Necessary and sufficient conditions for the well r e^(−r) − r e^(−4r) to bind

In the continuum in three dimensions, H = −∇² − g v(r) (ħ = 1, mass ½), with v(r) = r e^(−r) − r e^(−4r). For angular momenta ℓ = 0, 1, 2, 3, 4, 5 and 12, bound the coupling at which the first bound state appears.

Bounds and their coefficients are rounded outwards (lower bounds down, sufficient couplings up). The table of lower bounds and the errors come from the printed numbers.

With t = ln r and λ = ℓ + ½, a sector binds exactly when some w(t), which stands for √r times the radial function, has ∫(w′² + λ²w²) dt < g∫q w² dt, where q = r²v. Hölder's inequality and the sharp Sobolev inequality on the line then require g^p I(p) ≥ C(2λ)^(2p−1), with I(p) = ∫q^p dt and C = p^p Γ(p)²/((p − 1)^(p−1) Γ(2p)) (Glaser–Martin–Grosse–Thirring). p = 1 is Bargmann's condition.

I(1) = ∫ [r²e^(−r) − r²e^(−4r)] dr = 2 − 1/32 = 63/32 = 1.96875, so g ≥ 64λ/63
I(5/4) = ∫ r^(3/2) (r e^(−r) − r e^(−4r))^(5/4) dr ≈ 1.89171, so g ≥ 1.5483λ^(6/5)
I(3/2) = ∫ r²(r e^(−r) − r e^(−4r))^(3/2) dr ≈ 1.85647, so g ≥ 1.6906λ^(4/3)
I(2) = ∫ [r⁵e^(−2r) − 2r⁵e^(−5r) + r⁵e^(−8r)] dr = 15/8 − 48/3125 + 15/32768 ≈ 1.86010, so g ≥ 1.6932λ^(3/2)
I(3) = ∫ [r⁸e^(−3r) − 3r⁸e^(−6r) + 3r⁸e^(−9r) − r⁸e^(−12r)] dr = 4480/2187 − 35/2916 + 4480/14348907 − 35/4478976 ≈ 2.03677, so g ≥ 1.5233λ^(5/3)
I(4) = ∫ [r¹¹e^(−4r) − 4r¹¹e^(−7r) + 6r¹¹e^(−10r) − 4r¹¹e^(−13r) + r¹¹e^(−16r)] dr ≈ 2.36792, so g ≥ 1.3832λ^(7/4)
I(6) = ∫ [r¹⁷e^(−6r) − 6r¹⁷e^(−9r) + 15r¹⁷e^(−12r) − 20r¹⁷e^(−15r) + 15r¹⁷e^(−18r) − 6r¹⁷e^(−21r) + r¹⁷e^(−24r)] dr ≈ 3.48822, so g ≥ 1.2115λ^(11/6)
p → ∞ is Hardy's bound. q peaks at r ≈ 3.00, where dq/dr = r²(4r − 3)e^(−4r) − r²(r − 3)e^(−r) vanishes, and q ≤ 1.3441 gives g ≥ 0.74399λ².

The resulting lower bounds on g are:
ℓ | p = 1 | 5/4 | 3/2 | 2 | 3 | 4 | 6 | ∞
0 | 0.507 | 0.6739 | 0.670 | 0.598 | 0.479 | 0.411 | 0.339 | 0.185
1 | 1.52 | 2.51 | 2.90 | 3.110 | 2.99 | 2.81 | 2.54 | 1.67
2 | 2.53 | 4.64 | 5.73 | 6.69 | 7.014 | 6.87 | 6.49 | 4.64
3 | 3.55 | 6.96 | 8.98 | 11.0 | 12.29 | 12.388 | 12.04 | 9.11
4 | 4.57 | 9.41 | 12.5 | 16.1 | 18.68 | 19.231 | 19.09 | 15.0
5 | 5.58 | 11.9 | 16.4 | 21.8 | 26.1 | 27.32 | 27.583 | 22.5
12 | 12.6 | 32.0 | 49.0 | 74.8 | 102 | 114 | 124.2 | 116

Martin's s-wave condition is g² ∫v dr ∫r²v dr ≥ 1. Here ∫v dr = 1 − 1/16 = 15/16 = 0.9375 and ∫r²v dr = 6 − 3/128 = 765/128 ≈ 5.97656, so g ≥ 0.422.

Any trial w gives a sufficient coupling, the left side's integral over the right's. Calogero's has a kink at r = R, and the Sobolev optimizers are smooth.
ℓ = 0: √min(r/R, R/r) with R = 2.8 gives 1/1.2988, or 0.770. √sech(ln(r/2.7)) gives (3π/8)/1.71474, or 0.6871.
ℓ = 1: min(r/R, R/r)^(3/2) with R = 2.9 gives 3/0.72531, or 4.14. sech(3 ln(r/2.8)/2) gives 4/1.27876, or 3.1281.
ℓ = 2: min(r/R, R/r)^(5/2) with R = 2.9 gives 5/0.48796, or 10.25. sech²(5 ln(r/2.8)/4) gives 8/1.13676, or 7.0376.
ℓ = 3: min(r/R, R/r)^(7/2) with R = 2.9 gives 7/0.36355, or 19.3. sech³(7 ln(r/2.9)/6) gives (64/5)/1.02924, or 12.437.
ℓ = 4: min(r/R, R/r)^(9/2) with R = 3 gives 9/0.28857, or 31.2. sech³(3 ln(r/2.9)/2) gives (576/35)/0.851625, or 19.325.
ℓ = 5: min(r/R, R/r)^(11/2) with R = 3 gives 11/0.23867, or 46.1. sech⁵(11 ln(r/2.9)/10) gives (512/21)/0.880323, or 27.696.
ℓ = 12: min(r/R, R/r)^(25/2) with R = 3 gives 25/0.10702, or 234. sech⁸(25 ln(r/3)/16) gives (163840/2431)/0.526298, or 128.06.

A validated node count gives the true thresholds, and relative errors are measured from the middle of its interval. The table has them for the better upper bound and for the best finite p above. Its last columns share out the latter's loss, unless that is negligible, between the two inequalities, in the true state (uncertified).
ℓ | between | upper bound's error | p | its error | Hölder's share | Sobolev's
0 | 0.68223 and 0.68224 | 0.71% | 5/4 | 1.2% | 65% | 35%
1 | 3.12312 and 3.12313 | 0.16% | 2 | 0.42% | 73% | 27%
2 | 7.03031 and 7.03032 | 0.10% | 3 | 0.23% | 75% | 25%
3 | 12.4170 and 12.4171 | 0.16% | 4 | 0.23% | 65% | 35%
4 | 19.2878 and 19.2879 | 0.19% | 4 | 0.29% | 60% | 40%
5 | 27.6445 and 27.6446 | 0.19% | 6 | 0.22% | 57% | 43%
12 | 127.788 and 127.789 | 0.21% | 6 | 2.8% | 52% | 48%